Frustrated O(2) quantum rotors on the lattice of corner-sharing octahedra

Each site of the infinite lattice of corner-sharing octahedra (the anion sites of a cubic perovskite) has a unit vector n with 2 components, whose squared angular momentum L² has levels l². A site has 8 neighbours.
H = ½ Σ L_i² + 0.2 Σ_⟨ij⟩ n_i·n_j.
Bound the ground-state energy per site, e.

Bounds are rounded outwards (lower ones down, upper ones up). Gaps come from the printed bounds.

Write the coupling as −0.8n·γn, where the matrix γ has −1/8 on bonds. Since (Σ n)² ≥ 0 on each triangle, −1 ≤ γ ≤ 1/2, and dropping L² gives e ≥ −0.4. Next give each bond the share |γ_ij| of its ends' kinetic energy. Its ground state is rotation invariant, and there it is |γ_ij| times the pendulum L² − 1.6 cos θ, with cos θ = −n_i·n_j, which is tridiagonal on the zonal harmonics C_l, since cos θ C_l = ½(C_(l+1) + C_|l−1|). Its off-diagonal entries are negative, so putting any positive numbers in place of the C_l bounds it by the least ratio of a row's value to its C_l. Successive ratios C_l/C_(l−1) = 0.487, 0.17, 0.0891, 1, 1, … give at least −0.7792. The shares add up to ½ per site, so e ≥ −0.390.

Completing a square gives L_i² ≥ div F_i − F_i² for any tangent field F_i. For a matrix B = b(γ), let F_i be the part of (Bn)_i tangent to the sphere, and s = n_i·(Bn)_i. Then L_i² ≥ B_ii − s + s² − (Bn)_i², and s² − s ≥ −1/4. What is left of H is a quadratic form in unit vectors, which its extreme eigenvalue bounds, so
e ≥ ½ tr b − 1/8 − ½ max(b² + 1.6γ),
with the trace taken per site and the maximum over −1 ≤ γ ≤ 1/2. Closed walks give tr γ² = 8/8² = 1/8, tr γ³ = −16/8³ = −1/32, tr γ⁴ = 168/8⁴, tr γ⁵ = −720/8⁵ and tr γ⁶ = 5408/8⁶, while tr γ = 0.
b = 0.779 − 0.814γ has tr b = 0.779 and b² + 1.6γ = 0.606841 + 0.331788γ + 0.662596γ² ≤ 0.9384, so e ≥ −0.205.
b = 0.9 − 1.03γ − 0.61γ² has tr b = 0.82375 and b² + 1.6γ = 0.81 − 0.254γ − 0.0371γ² + 1.2566γ³ + 0.3721γ⁴ ≤ 0.855, so e ≥ −0.141.
b = 0.912 − 0.932γ − 0.777γ² − 0.493γ³ has tr b ≈ 0.83028 and b² + 1.6γ = 0.831744 − 0.099968γ − 0.548624γ² + 0.549096γ³ + 1.522681γ⁴ + 0.766122γ⁵ + 0.243049γ⁶ ≤ 0.8362, so e ≥ −0.128.
The spherical model's b = √(0.8 − 1.6γ) has tr b ≥ 0.8279 by Gauss quadrature, so e ≥ −0.112.

From above, independent rotors with |ψ|² = exp(κ cos θ), about axes that sum to zero on each triangle, have ⟨cos θ⟩ = m(κ) = I₁(κ)/I₀(κ) and energy (1/8)κm − 0.4m². At κ = 1.5, m = 0.5961 and e ≤ −0.030. Let |ψ|² be the distribution of the directions of Gaussian vectors, each component with covariance R = (0.8 + 0.11 − 1.6γ)^(−1/2). Their correlation ρ ≤ −0.118 across bonds gives ⟨n_i·n_j⟩ = (π/4)ρ ₂F₁(½, ½; 2; ρ²) ≤ −0.0928. The kinetic energy is ⅛ of the Fisher information under rotations, which forgetting the lengths can't raise. So it is at most ¼(R_ii (R⁻¹)_ii − 1) ≤ 0.0349, and e ≤ 0.0349 − 0.8 × 0.0928 ≤ −0.039.

The table collects the lower bounds, by the degree of b. Gaps to −0.039 are relative to the best trial state's |e|, 0.039.
method | e ≥ | gap | seconds
single bonds | −0.390 | 900% | –
degree 1 | −0.205 | 426% | 0.007
degree 2 | −0.141 | 262% | 0.008
degree 3 | −0.128 | 228% | 0.01
degree 5 | −0.117 | 200% | 0.03
degree 8 | −0.113 | 190% | 0.09
square root | −0.112 | 187% | 0.1
So −0.112 ≤ e ≤ −0.039. Second-order perturbation theory gives −(4 × 0.04)/2 ≈ −0.080, which isn't excluded.

With N components, the coupling scaled as N(N − 1), and the better lower bound's gap relative to the size of the upper bound:
N | factor | e ≥ (bonds) | e ≥ (square root) | e ≤ | state | gap
3 | 3 | −1.116 | −0.267 | −0.137 | Gaussian | 95%
5 | 10 | −3.588 | −0.763 | −0.514 | Gaussian | 48%
9 | 36 | −12.62 | −2.51 | −1.98 | Gaussian | 27%
16 | 120 | −41.52 | −7.98 | −6.91 | Gaussian | 15%
32 | 496 | −170.16 | −32.02 | −29.41 | Gaussian | 8.9%